Which solvable potential comes closest to a sum of two powers?

In the continuum in three dimensions, H = −∇² + V(r) (ħ = 1, mass ½), with V(r) = r − 15/√r. With n radial nodes, bound the levels (n = 0, ℓ = 0), (n = 1, ℓ = 0), (n = 1, ℓ = 1) and (n = 2, ℓ = 0) by pointwise comparison with solvable potentials. Errors, in brackets, are relative to the kinetic energy.

Bounds are rounded outwards (lower ones down, upper ones up). Errors and the gap come from the printed numbers.

Let U be V plus the centrifugal term. If U − W ≥ c everywhere, min–max puts each level above c plus W's level, and U − W ≤ c puts it below. Each c is proved in interval arithmetic, for rounded parameters. Only some of the forms tried are listed. On each side the last is the best, leaving aside any that barely improves on a simpler one. Errors are measured from the middle of the node count's interval.

For n = 0, ℓ = 0, U = r − 15/√r, and a validated node count gives −15.606 < E < −15.605, with a kinetic energy near 5.79.
- The Coulomb form, W = s(s − 1)/r² − b/r, has the level −b²/(2n + 2s)². With s = 1 and b = 4.95: W = −4.95/r and U − W ≥ −10.944, tightest at r ≈ 0.41. Adding −(4.95/2)² ≈ −6.126 gives E ≥ −17.07 (25%).
- The Pöschl–Teller form, W = α²s(s − 1)/sinh²(αr) − α²b(b + 1) sech²(αr), has the level −α²(b − s − 2n)² if b > s + 2n. With α = 2.4, s = 0.8 and b = 1.41: W = −0.9216/sinh²(2.4r) − 19.573056 sech²(2.4r) and U − W ≥ −14.61, tightest at r ≈ 0.14 and 0.63. Adding −(2.4·0.61)² ≈ −2.143 gives E ≥ −16.76 (20%).
- From below, the search found no gain from moving s away from 1 in the Coulomb form.
- The oscillator form, W = s(s − 1)/r² + b²r², has the level b(4n + 2s + 1). With s = 1 and b = 3.27: W = 10.6929r² and U − W ≤ −22.454, tightest at r ≈ 0.68. Adding 3.27·3 ≈ 9.810 gives E ≤ −12.64 (51%).
- The trigonometric Rosen–Morse form, W = s(s − 1)α²/sin²(αr) − bα cot(αr), has the level −b²/(2n + 2s)² + α²(n + s)² inside a wall at π/α. With α = 1.3, s = 1.17 and b = 5.33: W = 0.336141/sin²(1.3r) − 6.929 cot(1.3r) and U − W ≤ −12.354, tightest at r ≈ 0.18 and 0.81. Adding 1.521² − (5.33/2.34)² ≈ −2.875 gives E ≤ −15.22 (6.7%).
- From above, the search found no gain from moving s away from 1 in the oscillator form.
The gap is 27%. This is how far the two best curves lie from U:
r | 0.13 | 0.29 | 0.54 | 0.9 | 1.4
probability inside r | 2% | 16% | 50% | 85% | 98%
Pöschl–Teller, below | 0.09 | 1.15 | 0.13 | 0.76 | 3.43
trigonometric Rosen–Morse, above | 0.39 | 0.19 | 0.13 | 0.02 | 1.04

For n = 1, ℓ = 0, U = r − 15/√r, and a validated node count gives −8.128 < E < −8.127, with a kinetic energy near 4.23.
- Coulomb, with s = 1 and b = 8.31: W = −8.31/r and U − W ≥ −5.694, tightest at r ≈ 0.97. Adding −(8.31/4)² ≈ −4.31601 gives E ≥ −10.02 (45%).
- Pöschl–Teller, with α = 1.2, s = 0.72 and b = 3.44: W = −0.290304/sinh²(1.2r) − 21.993984 sech²(1.2r) and U − W ≥ −8.439, tightest at r ≈ 0.15 and 1.5. Adding −(1.2·0.72)² ≈ −0.746 gives E ≥ −9.19 (25%).
- Oscillator, with s = 1 and b = 1.07: W = 1.1449r² and U − W ≤ −13.089, tightest at r ≈ 1.8. Adding 1.07·7 ≈ 7.490 gives E ≤ −5.59 (60%).
- Trigonometric Rosen–Morse, with α = 0.76, s = 1.29 and b = 6.89: W = 0.21608016/sin²(0.76r) − 5.2364 cot(0.76r) and U − W ≤ −8.528, tightest at r ≈ 0.22 and 1.8. Adding 1.7404² − (6.89/4.58)² ≈ 0.766 gives E ≤ −7.76 (8.7%).

For n = 1, ℓ = 1, U = r − 15/√r + 2/r², and a validated node count gives −5.462 < E < −5.461, with a kinetic energy near 3.92.
- Coulomb, with s = 2 and b = 11.7: W = 2/r² − 11.7/r and U − W ≥ −2.95, tightest at r ≈ 1.5. Adding −(11.7/6)² ≈ −3.803 gives E ≥ −6.76 (33%).
- Pöschl–Teller, with α = 0.56, s = 1.49 and b = 5.83: W = 0.22895936/sinh²(0.56r) − 12.48720704 sech²(0.56r) and U − W ≥ −4.032, tightest at r ≈ 0.54 and 2.5. Adding −(0.56·2.34)² ≈ −1.717 gives E ≥ −5.75 (7.4%).
- Oscillator, with s = 2 and b = 0.81: W = 2/r² + 0.6561r² and U − W ≤ −11.058, tightest at r ≈ 2.3. Adding 0.81·9 ≈ 7.290 gives E ≤ −3.76 (43%).
- Trigonometric Rosen–Morse, with α = 0.5, s = 2.42 and b = 10.6: W = 0.8591/sin²(0.5r) − 5.3 cot(0.5r) and U − W ≤ −5.859, tightest at r ≈ 2.5. Adding 1.71² − (10.6/6.84)² ≈ 0.523 gives E ≤ −5.33 (3.4%).

For n = 2, ℓ = 0, U = r − 15/√r, and a validated node count gives −4.611 < E < −4.610, with a kinetic energy near 3.98.
- Coulomb, with s = 1 and b = 11.7: W = −11.7/r and U − W ≥ −2.95, tightest at r ≈ 1.5. Adding −(11.7/6)² ≈ −3.803 gives E ≥ −6.76 (54%).
- Pöschl–Teller, with α = 0.79, s = 0.67 and b = 5.72: W = −0.13798851/sinh²(0.79r) − 23.98940544 sech²(0.79r) and U − W ≥ −5.203, tightest at r ≈ 0.15 and 2.4. Adding −(0.79·1.05)² ≈ −0.688 gives E ≥ −5.90 (32%).
- Oscillator, with s = 1 and b = 0.66: W = 0.4356r² and U − W ≤ −9.571, tightest at r ≈ 2.9. Adding 0.66·11 ≈ 7.260 gives E ≤ −2.31 (58%).
- Trigonometric Rosen–Morse, with α = 0.54, s = 1.45 and b = 8.57: W = 0.190269/sin²(0.54r) − 4.6278 cot(0.54r) and U − W ≤ −6.076, tightest at r ≈ 0.29 and 2.9. Adding 1.863² − (8.57/6.9)² ≈ 1.928 gives E ≤ −4.14 (12%).

By these comparisons, the step from (n = 1, ℓ = 1) up to (n = 2, ℓ = 0) is between −0.6 and 1.7, which leaves their order open.